Orientation of ⁷⁹Br¹⁹F in 60 kV/cm and 100 GW/cm²

Treat ⁷⁹Br¹⁹F as a rigid linear rotor with B = 10.56 GHz. A static field of 60 kV/cm acts on its dipole of 1.39 D, and a nonresonant laser of 100 GW/cm², polarized along that field, acts on its polarizability anisotropy of 0.98 Å³ (B3LYP/def2-TZVPPD). The coupling is 0.5034 GHz per D·kV/cm and 0.3163 GHz per Å³·GW/cm². In units of B, rounded, with constants dropped and nuclear spin ignored,

H = J² − 3.98 cos θ − 2.94 cos²θ,

where θ is the angle between axis and field. The angular momentum J has projection M = 0 on the field. Bound the lowest energy E in this sector, and its ⟨cos θ⟩. All claims are about this model, not about experiment.

Bounds, including derived ones and the tabulated min U and max U, are rounded outwards (lower ones down, upper ones up). Slacks come from the printed numbers.

Put c = cos θ and write the state's θ dependence as f(c). Then H takes f to −(1 − c²)f″ + 2cf′ + (−3.98c − 2.94c²)f. Dropping the derivatives gives E ≥ −6.92, from c = 1. The field-free state f = 1 has ⟨c⟩ = 0 and ⟨c²⟩ = 1/3, so E ≤ −0.980.

For f = exp(∫W dc) the local energy is

U = −3.98c − 2.94c² + 2cW − (1 − c²)(W′ + W²),

and Barta's inequalities put E between its least and greatest values on [−1, 1]. The least is concave in W, so finding a good polynomial W is a convex problem.

W = 1.79 gives U = −3.2041 − 0.4c + 0.2641c², with minimum −3.3556 at c = 0.76.

W = 1.8278 − 0.0383c gives U ≈ −3.302553 − 0.184391c + 0.284486c² − 0.140009c³ + 0.001467c⁴, with minima −3.34110 at c = 0.53 and −3.34100 at c = 1.

W = 1.8476 − 0.0797c + 0.024c² gives U ≈ −3.333926 − 0.038293c + 0.139489c² − 0.194682c³ + 0.094461c⁴ − 0.003826c⁵ + 0.000576c⁶, with minima −3.33746 at c = 0.24 and −3.33743 at c = 0.84.

In the table, Ritz's upper bound uses a polynomial f of one degree more than W. Degree 25 gives E ≤ −3.33600156, which is 2.36 below the field-free state's energy. Slack is the distance from min U up to that bound, relative to 2.36. The moments are those of the dual optimum, an uncertified distribution on the lowest points of U.

degree of W | min U | slack | max U | Ritz | ⟨c⟩ | ⟨c²⟩ | time
0 | −3.356 | 0.85% | −2.54 | −2.74 | 0.759 | 0.576 | 30 ms
1 | −3.3411 | 0.22% | −2.69 | −3.255 | 0.735 | 0.594 | 90 ms
2 | −3.3375 | 0.063% | −2.86 | −3.3300 | 0.729 | 0.598 | 80 ms
3 | −3.33652 | 0.022% | −3.00 | −3.33573 | 0.728 | 0.599 | 100 ms
5 | −3.336065 | 0.0027% | −3.23 | −3.33600140 | 0.727 | 0.600 | 100 ms
7 | −3.3360086 | 0.00030% | −3.316 | −3.33600156 | 0.727 | 0.600 | 300 ms

The state of degree 25 has ⟨c⟩ = 0.727 and ⟨c²⟩ = 0.600. Altogether −3.3360086 ≤ E ≤ −3.33600156, or about −35.23 GHz for ⁷⁹Br¹⁹F. Barta's lower bound is closer than Ritz's upper one at degree 0, 1 and 2. The constant W = 3.98/2 would make U flat, and the bound exact, if the cos²θ coupling were W² ≈ 3.96 in place of 2.94.

E is concave in the coupling x = 3.98 of cos θ, with slope −⟨cos θ⟩. Lower bounds on either side (each from its own W), with the Ritz bound at x (rounded up), therefore enclose the slope. W of degree 0 gives E ≥ −3.129 at x = 3.68 and E ≥ −3.584 at 4.28, so (−3.129 + 3.336)/0.3 ≤ ⟨cos θ⟩ ≤ (−3.336 + 3.584)/0.3, or 0.69 ≤ ⟨cos θ⟩ ≤ 0.83. W of degree 1 gives E ≥ −3.122 at x = 3.68 and E ≥ −3.563 at 4.28, so (−3.122 + 3.336)/0.3 ≤ ⟨cos θ⟩ ≤ (−3.336 + 3.563)/0.3, or 0.713 ≤ ⟨cos θ⟩ ≤ 0.757. W of degree 7 gives E ≥ −3.314211 at x = 3.95 and E ≥ −3.357832 at 4.01, so (−3.314211 + 3.336001)/0.03 ≤ ⟨cos θ⟩ ≤ (−3.336001 + 3.357832)/0.03, or 0.7263 ≤ ⟨cos θ⟩ ≤ 0.7277. The mean dipole of ⁷⁹Br¹⁹F along the field is between 1.0095 and 1.0116 D.

Gaps and ratios use the printed bounds unless stated. Intermediate decimals and uncertified values are each rounded from full precision. The final lower bound is the table's at degree 7.